Thermal correlation of the spin-½ Kitaev–Heisenberg model on the star (3.12.12) lattice at T = 16

The infinite star (3.12.12) lattice has sites A to F in each cell (x,y). With a bare letter meaning cell 0, the bonds of type 1 are the translates of A–B, C–D and E–F; those of type 2 are the translates of A–C, B–E(−1,0) and D–F; those of type 3 are the translates of A–F(0,−1), B–C and D–E. Each site has Pauli matrices X, Y, Z, and H is the sum of 2 XᵢXⱼ − YᵢYⱼ − ZᵢZⱼ over bonds of type 1, −XᵢXⱼ + 2 YᵢYⱼ − ZᵢZⱼ over bonds of type 2 and −XᵢXⱼ − YᵢYⱼ + 2 ZᵢZⱼ over bonds of type 3. Bound ⟨X₁X₂⟩, where spin 1 is on A and spin 2 is on B, in any equilibrium state at temperature T = 16 that has all of H's symmetries.

Bounds are rounded outwards (lower ones down, upper ones up), unless marked "about". Gaps come from the printed numbers.

In equilibrium no local operator a can lower the free energy, which gives the energy–entropy balance ⟨a†[H,a]⟩/T ≥ ⟨a†a⟩ ln(⟨a†a⟩/⟨aa†⟩). The right side is convex, and so at least its tangent (1 + t)⟨a†a⟩ − c⟨aa†⟩ whenever c ≥ eᵗ.

Number the nearby sites 3 = C, 4 = F(0,−1), 5 = E(−1,0). Then [H, X₁] = 2iZ₁Y₂ − 2iY₁Z₂ − 4iZ₁Y₃ − 2iY₁Z₃ + 2iZ₁Y₄ + 4iY₁Z₄ and [H, Z₁] = −4iY₁X₂ − 2iX₁Y₂ + 2iY₁X₃ + 4iX₁Y₃ + 2iY₁X₄ − 2iX₁Y₄, and so on. Symmetry, with complex conjugation, reduces the averages needed below to m₁ = ⟨X₁X₂⟩, m₂ = ⟨Z₁Z₂⟩, m₃ = ⟨Z₁Z₄⟩, m₄ = ⟨X₁X₄⟩, m₅ = ⟨Z₂Z₄⟩, m₆ = ⟨Y₂Y₄⟩ and m₇ = ⟨X₂X₄⟩. Each inequality is scaled to whole numbers.

For a lower bound:
a = −iY₂ + X₁Z₂ + iY₁ − Z₁X₂ has ⟨a†a⟩ = 4 − 4m₁ − 8m₂, ⟨aa†⟩ = 4 + 4m₁ and ⟨a†[H,a]⟩ = 8 − 32m₁ + 8m₂ − 16m₃ + 16m₄ + 16m₅ − 8m₆ − 8m₇, and with t = 1/2, c = 5/3 gives 7 + 64m₁ + 75m₂ − 6m₃ + 6m₄ + 6m₅ − 3m₆ − 3m₇ ≥ 0.
a = −iY₂ + X₁Z₂ − iY₁ + Z₁X₂ has ⟨a†a⟩ = 4 − 4m₁ + 8m₂, ⟨aa†⟩ = 4 + 4m₁ and ⟨a†[H,a]⟩ = 24 − 32m₁ + 40m₂ − 16m₃ + 16m₄ − 16m₅ + 8m₆ − 8m₇, and with t = 1, c = 11/4 gives 9 + 34m₁ − 27m₂ − 2m₃ + 2m₄ − 2m₅ + m₆ − m₇ ≥ 0.
The positive operator (1 + X₂X₄)(1 − X₁X₄) gives 1 − m₁ − m₄ + m₇ ≥ 0.
Added with weights 4, 11, 22, these make 149 + 608m₁ + 3m₂ − 46m₃ + 24m₄ + 2m₅ − m₆ − m₇ ≥ 0. As no m exceeds 1 in size, m₁ ≥ −113/304, about −0.372.

For an upper bound:
a = −iY₂ − X₁Z₂ − iY₁ − Z₁X₂ has ⟨a†a⟩ = 4 + 4m₁, ⟨aa†⟩ = 4 − 4m₁ + 8m₂ and ⟨a†[H,a]⟩ = −24 − 40m₁ + 24m₂ − 16m₃ + 16m₄ + 8m₇, and with t = 1/8, c = 17/15 gives −44 − 346m₁ + 317m₂ − 30m₃ + 30m₄ + 15m₇ ≥ 0.
a = −iY₂ − X₁Z₂ + iY₁ + Z₁X₂ has ⟨a†a⟩ = 4 + 4m₁, ⟨aa†⟩ = 4 − 4m₁ − 8m₂ and ⟨a†[H,a]⟩ = −8 − 24m₁ + 24m₂ − 16m₃ + 16m₄ + 8m₇, and with t = 1/4, c = 9/7 gives −5 − 163m₁ − 123m₂ − 14m₃ + 14m₄ + 7m₇ ≥ 0.
The positive operator (1 − X₂X₄)(1 − X₁X₄) gives 1 + m₁ − m₄ − m₇ ≥ 0.
Added with weights 5, 13, 161, these make −124 − 3688m₁ − 14m₂ − 332m₃ + 171m₄ + 5m₇ ≥ 0. As no m exceeds 1 in size, m₁ ≤ 199/1844, about 0.108.

Imposing this for every a on k connected sites, at 12 equally spaced t up to ±0.55, with stationarity and positive density matrices on k + 1 sites, is a semidefinite program. Gaps are relative to the size of a 14-site cluster's uncertified −0.12.
k | shapes of k sites | unknown averages | m₁ ≥ | m₁ ≤ | gap | time
1 | 1 | 4 | −1.000 | 0.602 | 1335% | 0.1 s
2 | 2 | 7 | −0.211 | −0.062 | 124% | 0.2 s
3 | 2 | 66 | −0.154 | −0.087 | 56% | 2 s

At k = 3, the range is [−0.578, 0.578] without the balance inequalities, [−0.247, −0.084] with only the negative t, [−0.154, −0.078] with only the positive t, and [−0.156, −0.086] with four t up to ±0.45. Leaving out stationarity changes neither end by as much as 0.001. At other temperatures, with the t spaced to suit, it is [−0.034, −0.029] at T = 64, [−0.070, −0.053] at T = 32, [−0.333, −0.101] at T = 8 and [−0.523, −0.047] at T = 4.